Free energy of a mixed-spin Heisenberg cluster of six sites

Quantum spins a, c, d, e, f of size 1 and b of size 3/2 have H = ΣJ S·S′ = a·b + b·c + b·e + b·f + 2 (a·e + c·d + d·e). With ħ and Boltzmann's constant 1, bound F = −T ln Z at T = 4.

Bounds are rounded outwards (lower ones down, upper ones up), and the gaps between them come from the printed numbers.

There are 3⁵ × 4 = 972 states. With X = S(S + 1) = 2 and 15/4, the means mₙ of Hⁿ over them are m₁ = 0, m₂ = ΣJ²XX′/3 = (4×2×(15/4) + 3×4×2²)/3 = 26 and, with one triangle, abe, m₃ = (2/3)ΣΠ(JX) − ΣJ³XX′/6 = (2/3)(30) − 126/6 = −1. Exact integer traces give the next ones as 32621/18, −2665/36, 1440485/8, −14782187/432.

Adding angular momenta, b·(a + c + e + f) ≥ −15/2, 2 e·(a + d) ≥ −6 and 2 c·d ≥ −4, so H ≥ −35/2. Parallel spins give the ceiling 12.

Z/972 is the mean over the spectrum of φ(x) = exp(−(1/4)x), whose derivatives alternate in sign. A Gauss, Radau or Lobatto rule replaces the spectrum by a few weighted nodes with the same first K moments. It fixes none, one or both of those two ends as nodes, and the others are the roots of an orthogonal polynomial. By Hermite's remainder it overestimates Z if it has a node at −35/2, and otherwise underestimates it.
K = 2: Radau gives (104/1329) φ(−35/2) + 0.92175 φ(52/35) ≈ 6.2165 + 0.6358, so F ≥ −35.216.
   Radau gives (72/85) φ(−13/6) + (13/85) φ(12) ≈ 1.4560 + 0.0076, so F ≤ −29.041.
K = 3: Lobatto gives 0.03392 φ(−35/2) + 0.8612 φ(−71/92) + 0.1049 φ(12) ≈ 2.695 + 1.044 + 0.005, so F ≥ −32.799.
   Gauss, from the roots of 26x² + x − 676, gives 0.49811 φ(−5.1183) + 0.50189 φ(5.0798) ≈ 1.791 + 0.141, so F ≤ −30.151.
K = 4: Radau, from the roots of 130842x² − 352883x − 2870132, gives 0.012259 φ(−35/2) + 0.60851 φ(−3.5253) + 0.37923 φ(6.2224) ≈ 0.974 + 1.469 + 0.080, so F ≥ −31.220.
   Radau, from the roots of 1386x² + 6189x − 22742, gives 0.31363 φ(−6.858) + 0.63343 φ(2.393) + 0.052941 φ(12) ≈ 1.742 + 0.348 + 0.003, so F ≤ −30.471.
K = 5: Lobatto, from the roots of x² + 2.05556x − 18.2681, gives 0.0054260 φ(−35/2) + 0.41177 φ(−5.4237) + 0.54049 φ(3.3682) + 0.042318 φ(12) ≈ 0.431 + 1.598 + 0.233 + 0.002, so F ≥ −30.786.
   Gauss, from the roots of x³ − 0.019076x² − 69.704x + 1.4960, gives 0.18728 φ(−8.3501) + 0.6270 φ(0.02146) + 0.1857 φ(8.348) ≈ 1.510 + 0.624 + 0.023, so F ≤ −30.592.
K = 6: Radau, from the roots of x³ − 3.210x² − 61.10x + 71.49, gives 0.002493 φ(−35/2) + 0.2683 φ(−6.992) + 0.5911 φ(1.127) + 0.1381 φ(9.075) ≈ 0.198 + 1.541 + 0.446 + 0.014, so F ≥ −30.670.
   Radau, from the roots of x³ + 6.2738x² − 41.604x − 101.76, gives 0.1128 φ(−9.521) + 0.52118 φ(−2.0266) + 0.3363 φ(5.274) + 0.02973 φ(12) ≈ 1.2191 + 0.8650 + 0.0900 + 0.0015, so F ≤ −30.626.

Twenty traces took 0.5 s. Gaps are relative to −T ln 972 − F, which is 3.12 at the last row's midpoint, and K = 11 is skipped.
K | F ≥ | F ≤ | gap
6 | −30.670 | −30.626 | 1.4%
7 | −30.6427 | −30.6345 | 0.26%
8 | −30.6379 | −30.6363 | 0.051%
9 | −30.63690 | −30.63667 | 0.0074%
10 | −30.636764 | −30.636730 | 0.0011%
12 | −30.63673843 | −30.63673789 | 1.7×10⁻⁵%
For the lower bound at K = 6, the bond-by-bond floor −22 gives −30.697, and the floor −13.41 from a certified diagonalization gives −30.651.

The susceptibility has χT = tr M²e^(−H/T)/Z, with M = ΣSᶻ. The same rules bound that trace, on the spectrum weighted by M², and it is divided by the opposite bound on Z. The mean of M² over all states is ΣX/3 = 55/12, that of M²H is (2/9)ΣJXX′ = 12, and higher powers of H give 8159/54, 100421/108, 7866901/648, 127468207/1296. With K = 12:
T | F ≥ | F ≤ | χT ≥ | χT ≤
16 | −110.881 | −110.880 | 3.895 | 3.896
8 | −56.645 | −56.644 | 3.324 | 3.325
4 | −30.637 | −30.636 | 2.477 | 2.478
2 | −19.321 | −19.319 | 1.544 | 1.546
1 | −15.36 | −15.21 | 0.73 | 1.10